Temple and Lehmann bounds for a string-breaking potential for bottomonium in the p wave

In the continuum in three dimensions, H = −0.2∇² + V(r), in GeV and GeV⁻¹, for two quarks of mass 5, with V(r) = −0.5/r + 4(1 − e^(−0.05r)). Bound the lowest level E with ℓ = 1, using N-term polynomials in r times r² e^(−1.25r) or in r² times r² e^(−0.3r²) as reduced radial functions. Errors are relative to the binding energy below V(∞) = 4.

Bounds are rounded outwards (lower ones down, upper ones up), and Temple's parameter ρ is rounded down. Errors and the gap come from the printed numbers.

Temple's bound, E ≥ ⟨H⟩ − σ²/(ρ − ⟨H⟩) with σ² = ⟨H²⟩ − ⟨H⟩², follows from (H − E)(H − ρ) ≥ 0. It needs a ρ above ⟨H⟩ and no higher than the rest of this sector's spectrum. Interval arithmetic shows V + 0.4/r² ≥ 0.9892 + 0.013294528/sinh²(0.29r) − 1.14060625 sech²(0.29r). That Pöschl–Teller potential, a constant plus 0.2[α²s(s − 1)/sinh²(αr) − α²b(b + 1) sech²(αr)] with α = 0.29, s = 1.52 and b = 7.75, adds 0.2[−α²(b − s − 2n)²] to that constant for n nodes. It therefore has its second level at 0.9892 + 0.2[−(0.29·4.23)²] ≈ 0.6882, so take ρ = 0.68. For reference, node counting gives 0.36576720 < E < 0.36576721. The tables give the N-term Ritz upper bound, that state's variance and Temple bound, and Lehmann's lower bound. Brackets give errors from the middle of the node count's interval.

For u = r² e^(−1.25r), Hu/u = 0.5/r + 3.6875 − 4e^(−0.05r). ⟨1/r⟩ = 5/8 = 0.625 and ⟨e^(−0.05r)⟩ = 312500000/345025251 ≈ 0.9057308, so ⟨H⟩ ≈ 0.377077. The square is 0.25/r² + 3.6875/r + 13.59765625 − 4e^(−0.05r)/r − 29.5e^(−0.05r) + 16e^(−0.1r), so ⟨H²⟩ ≈ 0.130208 + 2.304688 + 13.597656 − 2.309614 − 26.719059 + 13.150834 ≈ 0.154713 and σ² ≈ 0.012526. Temple subtracts 0.012526/0.30292 ≈ 0.04135.
With u normalized and ru added, the matrices of 1, H and H² are S ≈ [[1, 2], [2, 4.8]], H ≈ [[0.377077, 0.771229], [0.771229, 2.18524]] and G ≈ [[0.154713, 0.300038], [0.300038, 1.13159]]. From the unrounded entries, Ritz's equation is λ² − 1.13787λ + 0.286514 ≈ 0. Lehmann's bound, the best Temple bound in the span, is the root below ρ of det(G − ρH − λ(H − ρS)), here λ² − 2.37422λ + 0.720335 ≈ 0.
N | Ritz | its σ² | its Temple bound | Lehmann
1 | 0.3771 (0.31%) | 0.0125 | 0.335 (0.85%) | 0.335 (0.85%)
2 | 0.3762 (0.29%) | 0.0156 | 0.324 (1.1%) | 0.3571 (0.24%)
3 | 0.36771 (0.053%) | 0.00202 | 0.3612 (0.13%) | 0.36477 (0.027%)
4 | 0.36589 (0.0034%) | 0.000452 | 0.3644 (0.038%) | 0.36522 (0.015%)
6 | 0.365796 (0.00079%) | 0.0000713 | 0.36556 (0.0057%) | 0.365683 (0.0023%)
8 | 0.36576813 (0.000025%) | 7.55×10⁻⁶ | 0.365744 (0.00064%) | 0.3657588 (0.00023%)
At N = 8 (0.1 s), the Ritz state's innermost 1% of probability carries 77% of σ², and its outermost 1% carries 4%. The node count's ρ = 0.707 would take Lehmann's bound to 0.3657639 (0.000091%).

For u = r² e^(−0.3r²), Hu/u = −0.5/r + 4.6 − 0.072r² − 4e^(−0.05r). ⟨1/r⟩ = 4√15/(15√π) ≈ 0.58269250, ⟨r²⟩ = 25/6 ≈ 4.1666667 and ⟨e^(−0.05r)⟩ ≈ 0.90789676, so ⟨H⟩ ≈ 0.3770667. The square is 0.25/r² − 4.6/r + 21.16 + 0.072r − 0.6624r² + 0.005184r⁴ + 4e^(−0.05r)/r − 36.8e^(−0.05r) + 0.576r²e^(−0.05r) + 16e^(−0.1r), so ⟨H²⟩ ≈ 0.100000 − 2.680385 + 21.160000 + 0.139846 − 2.760000 + 0.126000 + 2.140144 − 33.410601 + 2.137057 + 13.201281 ≈ 0.153342 and σ² ≈ 0.011163. Temple subtracts 0.011163/0.30293 ≈ 0.03685.
Adding r²u gives S ≈ [[1, 4.16667], [4.16667, 24.3056]], H ≈ [[0.377067, 1.60484], [1.60484, 12.0164]] and G ≈ [[0.153342, 0.66262], [0.66262, 6.90606]]. From the unrounded entries, Ritz's equation is λ² − 1.12430λ + 0.281591 ≈ 0. Lehmann's is λ² − 1.43820λ + 0.374358 ≈ 0.
N | Ritz | its σ² | its Temple bound | Lehmann
1 | 0.378 (0.34%) | 0.0112 | 0.340 (0.71%) | 0.340 (0.71%)
2 | 0.377 (0.31%) | 0.0114 | 0.339 (0.74%) | 0.341 (0.68%)
3 | 0.3691 (0.092%) | 0.00662 | 0.347 (0.52%) | 0.355 (0.30%)
4 | 0.3682 (0.067%) | 0.00574 | 0.349 (0.46%) | 0.355 (0.30%)
6 | 0.36674 (0.027%) | 0.00373 | 0.354 (0.32%) | 0.3585 (0.20%)
8 | 0.36628 (0.014%) | 0.00268 | 0.3577 (0.22%) | 0.3600 (0.16%)
At N = 8 (2.3 s), the Ritz state's innermost 1% of probability carries 71% of σ², and its outermost 1% carries 4%.

With ρ = 0.68, the tables give at best 0.3657588 ≤ E ≤ 0.36576813, a gap of 0.00026%.